Is there a complete gap above band 4 of a square lattice with plane group p4gm?

An atom in the infinite continuum has H = −∇² + V with

V = −5 cos x cos y + 4 (cos 2x + cos 2y) − 5 (sin 2x sin y − sin x sin 2y) + 5 cos 2x cos 2y.

Lengths are in units of a/2π and energies of (2πħ/a)²/2m, for a square of side a. Reciprocal vectors G = (h, j) have integer entries, and |G|² = h² + j². Bound Δ = min E₅(k) − max E₄(k), over the whole Brillouin zone of the primitive cell.

Bounds are rounded outwards (lower ones down, upper ones up), and squared distances are rounded up. Percentages and bounds on Δ come from the printed numbers, unless marked “before rounding” or “by slope”.

Term by term V ≥ −(5×1 + 4×2 + 5×2 + 5×1) = −28, and subdividing the cell proves V ≥ v = −9.29. Treated as separate oscillators (uncertified), the wells give no gap above band 4, to the digits shown.

well at (in units of π) | per primitive cell | V | curvatures κ | quanta √(2κ) | lowest level
(0.25, 0.55) | 8 | −9.28 | 5.16, 38.7 | 3.21, 8.80 | −3.28

Symmetry and time reversal leave 1/8 of the zone, a triangle with corners Γ = (0, 0), X = (1/2, 0) and M = (1/2, 1/2), where |k|² ≤ 1/2. Plane waves up to a cutoff give upper bounds. On the rest H(k) ≥ d(G) = (|G| − |k|max)² − 9.29. If every d exceeds −1.5, subtracting Σ V|G⟩⟨G|V/(d + 1.5) over them (Schur) gives a lower matrix, whose levels below −1.5 are lower bounds at every k. Where a coarse search puts the edges, the two matrices give:

G² up to | waves | least d | E₄ at Γ | E₅ at Γ
2 | 9 | (√4 − 0.707)² − 9.29 ≈ −7.6 | ≤ −0.77, no lower bound | ≤ 0.51, no lower bound
5 | 21 | (√8 − 0.707)² − 9.29 ≈ −4.8 | ≤ −2.77, no lower bound | ≤ −0.73, no lower bound
13 | 45 | (√16 − 0.707)² − 9.29 ≈ 1.6 | [−4.52, −3.79] | [−3.65, −1.86]
29 | 97 | (√32 − 0.707)² − 9.29 ≈ 15.2 | [−4.048, −4.019] | [−2.019, −2.002]
53 | 177 | (√58 − 0.707)² − 9.29 ≈ 38.4 | [−4.03215, −4.03200] | [−2.01164, −2.01134]

With 177 waves, the symmetry points and corners show that Δ ≤ −2.01 + 4.04 = 2.03:

k | levels for V = 0 | lower bands, roughly | E₄ | E₅
Γ | 0, 1 (×4) | −4.3, −4.2, −4.2 | [−4.04, −4.03] | [−2.02, −2.01]
X | 1/4 (×2), 5/4 (×4) | −4.2, −4.2, −4.1 | [−4.10, −4.09] | [−1.82, −1.81]
M | 1/2 (×4), 5/2 (×8) | −4.2, −4.2, −4.2 | [−4.16, −4.15] | [−1.61, −1.60]

In between, use that H(k) − |k|² is affine in k. Cut the domain into six cells and freeze the four lowest states of each centre. Their top Ritz value is at least E₄ and convex in k, so the corners prove E₄ ≤ −4.02:

corners | top Ritz value there
Γ, (1/8, 0), (1/8, 1/8) | −4.02, −4.03, −4.03
(1/8, 0), (1/4, 0), (1/8, 1/8) | −4.03, −4.04, −4.03
(1/8, 1/8), (1/4, 0), (1/4, 1/4) | −4.03, −4.02, −4.04
(1/4, 0), X, (1/4, 1/4) | −4.03, −4.05, −4.02
(1/4, 1/4), X, (1/2, 1/4) | −4.03, −4.05, −4.09
(1/4, 1/4), (1/2, 1/4), M | −4.03, −4.10, −4.11

For E₅, cut the domain afresh, and in each cell add to the lower matrix a large multiple of the projector on the centre's four lowest states. That has rank four, so the least eigenvalue μ is still at most E₅. For any point c, μ − |k − c|² is concave in k, so its least value at the corners bounds the whole cell. With rounded entries this gives E₅ ≥ −2.02:

corners | μ there | c | squared distance to c | least difference
Γ, (1/8, 0), (1/16, 1/16) | −2.02, −2.00, −2.01 | Γ | 0, 0.02, 0.01 | −2.02
(1/16, 1/16), (1/8, 0), (1/8, 1/8) | −2.01, −2.00, −1.99 | (1/16, 1/16) | 0, 0.01, 0.01 | −2.01
(1/8, 0), (1/4, 0), (1/8, 1/8) | −2.00, −1.96, −1.99 | (0.12, 0.02) | 0.01, 0.02, 0.02 | −2.01
(1/8, 1/8), (1/4, 0), (1/4, 1/4) | −1.99, −1.97, −1.91 | (0.15, 0.1) | 0.01, 0.02, 0.04 | −2.00
(1/4, 0), X, (1/4, 1/4) | −1.97, −1.84, −1.92 | (0.25, 0.02) | 0.01, 0.07, 0.06 | −1.98
(1/4, 1/4), X, M | −1.91, −1.87, −1.67 | (0.34, 0.16) | 0.02, 0.06, 0.15 | −1.93

Conversely, E₄ ≥ −4.03215 at Γ and E₅ ≤ −2.01134 there too, so Δ ≤ 2.02081. The slack is the distance to that, as a share of its size. Now bisect the worst cell repeatedly, each half keeping its parent's bound if that is better. Here the corner values and distances aren't rounded. For comparison, the last column uses only that √(E + 9.29) has slope at most 1 in k, with at least as many cells.

cells | max E₄ ≤ | min E₅ ≥ | Δ ≥ | slack | time | Δ ≥, by slope
1 + 1 | −3.85 | −2.12 | 1.73 | 14% | 32 ms | −1.55
6 + 6 | −4.020 | −2.015 | 2.005 | 0.78% | 0.2 s | 0.38
24 + 24 | −4.03169 | −2.01164 | 2.02005 | 0.038% | 0.8 s | 1.28

So 2.02005 ≤ Δ ≤ 2.02081, and the gap is complete. Before rounding, the cutoff's uncertainty in the two levels behind the upper bound makes up 59% of this interval. Discarding the cells whose bounds rule them out puts the minimum within 0.032 of Γ, up to symmetry.

The same proof at other depths gives:

V scaled by | max E₄ | min E₅ | Δ
0.25 | [0.61, 0.62] | [0.68, 0.69] | [0.06, 0.08]
0.5 | [−0.81, −0.80] | [0.04, 0.05] | [0.84, 0.86]
0.75 | [−2.38, −2.37] | [−0.88, −0.87] | [1.49, 1.51]
1 | [−4.03215, −4.03169] | [−2.01164, −2.01134] | [2.02005, 2.02081]